How low can the lattice energy of rigid-ion MnZrN₂ be, over all crystal structures?

Ions are modelled as classical hard spheres with central point charges: Mn²⁺ of radius 0.85 Å, Zr⁴⁺ of radius 0.75 Å and N³⁻ of radius 1.45 Å. Two ions that don't overlap have the energy Z_i Z_j/r, with r in Å, so the unit is e²/(4πε₀ Å), about 14.4 eV. The radii only define a model, which needn't reproduce a real compound. Bound E₀, the infimum of the Ewald energy per formula unit over all periodic arrangements with the composition MnZrN₂, at any density and with any cell.

Bounds are rounded outwards (lower ones down, upper ones up). Gaps come from the printed bounds.

Onsager spreads each charge over its ion's surface. By Newton's theorem no pair energy changes, and the total with the self-energies Z²/(2R) is a nonnegative field energy. So E₀ ≥ −(4/0.85 + 16/0.75 + 18/1.45)/2 ≈ −(4.7059 + 21.3333 + 12.4138)/2 ≥ −19.23. Shells of like sign may overlap, since that only lowers their repulsion. So the cations' shells can grow by δ if the anions' shrink by δ. The best δ solves 4/(0.85 + δ)² + 16/(0.75 + δ)² = 18/(1.45 − δ)², and δ = 0.37 gives E₀ ≥ −(4/1.22 + 16/1.12 + 18/1.08)/2 ≈ −(3.2787 + 14.2857 + 16.6667)/2 ≥ −17.12.

The contact distances are Mn–Mn 1.7, Mn–Zr 1.6, Mn–N 2.3, Zr–Zr 1.5, Zr–N 2.2, N–N 2.9, and the radius ratios are 0.59 and 0.52. Each structure type (or its antitype) below has its free parameters tuned within a range and is shrunk until ions touch. Only the nearest shells are listed.
type | N around Mn | N around Zr | touching, to 0.5% | volume (Å³) | E, at most
α-NaFeO₂ (c/a = 4.6) | 6 at 2.30, 2 at 3.64 | 6 at 2.20, 2 at 3.82 | Mn–N, Zr–N | 45.4 | −14.639
γ-LiFeO₂ (c/a = 1.96) | 6 at 2.30–2.31, 8 at 3.93 | 2 at 2.20, 4 at 2.30 | Mn–N, Zr–N | 47.8 | −14.337
chalcopyrite (c/a = 2.1) | 4 at 2.30, 4 at 4.18 | 4 at 2.20, 4 at 4.23 | Mn–N, Zr–N | 70.1 | −13.715
The first is R-3m (hexagonal axes) with a = 3.245 and c/a = 4.602, Mn at (0, 0, 0), Zr at (0, 0, 1/2), N at (0, 0, 0.244).
The α-NaFeO₂ type lies 2.481 above the better smearing bound. No shells overlap in it, so all of that is field energy.

More generally, replace each pair energy by a smooth h_ij(r) that is no larger beyond contact. If the matrix of Fourier transforms ĥ_ij(k) is positive semidefinite, the sum of h over all pairs and self-pairs is a sum of squares over k, so E₀ ≥ −[h_MnMn(0) + h_ZrZr(0) + 2h_NN(0)]/2. A semidefinite program takes h_ij as a Gaussian-smoothed pair energy plus a polynomial in r² times a Gaussian, and interval arithmetic verifies it. Its dual is the relaxed optimum, a set of neighbour shells (uncertified, and counted only above 0.02 neighbours) that no crystal need have. Gaps are relative to the best lattice energy found.
method | N touching Mn | N touching Zr | h_MnMn(0), h_ZrZr(0), h_NN(0) | lower bound | gap | seconds (per Gaussian width)
ionic radii | – | – | 4.706, 21.333, 6.207 | −19.23 | 31% | –
shifted radii | – | – | 3.279, 14.286, 8.333 | −17.12 | 17% | –
degree 3 | 4.38 | 9.85 | 2.965, 12.758, 7.617 | −15.479 | 5.7% | 1.3
degree 7 | 4.25 | 9.02 | 2.711, 11.681, 8.046 | −15.242 | 4.1% | 2.8
degree 15 | 4.2 | 8.87 | 2.663, 11.455, 8.142 | −15.201 | 3.8% | 4.2
degree 23 | 4.2 | 8.87 | 2.6643, 11.4621, 8.1364 | −15.200 | 3.8% | 6.6
So −15.200 ≤ E₀ ≤ −14.639.

nearest shells | relaxed optimum | α-NaFeO₂ type
Mn around Mn | 1.17 at 3.21, 1.97 at 5.83 | 6 at 3.25, 6 at 5.32
Zr around Mn | 4.72 at 3.10, 5.59 at 4.54 | 6 at 3.12, 6 at 4.50
N around Mn | 4.2 at 2.30, 3.65 at 3.98 | 6 at 2.30, 2 at 3.64
Zr around Zr | 9.12 at 2.99, 9.96 at 4.43 | 6 at 3.25, 6 at 5.32
N around Zr | 8.87 at 2.20, 8 at 3.85 | 6 at 2.20, 2 at 3.82
N around N | 10.9 at 2.90, 15.3 at 4.36 | 3 at 2.97, 9 at 3.25–3.26
Without the hard cores between like charges, the bound falls to −15.267, and the optimum has N–N pairs at 2.82.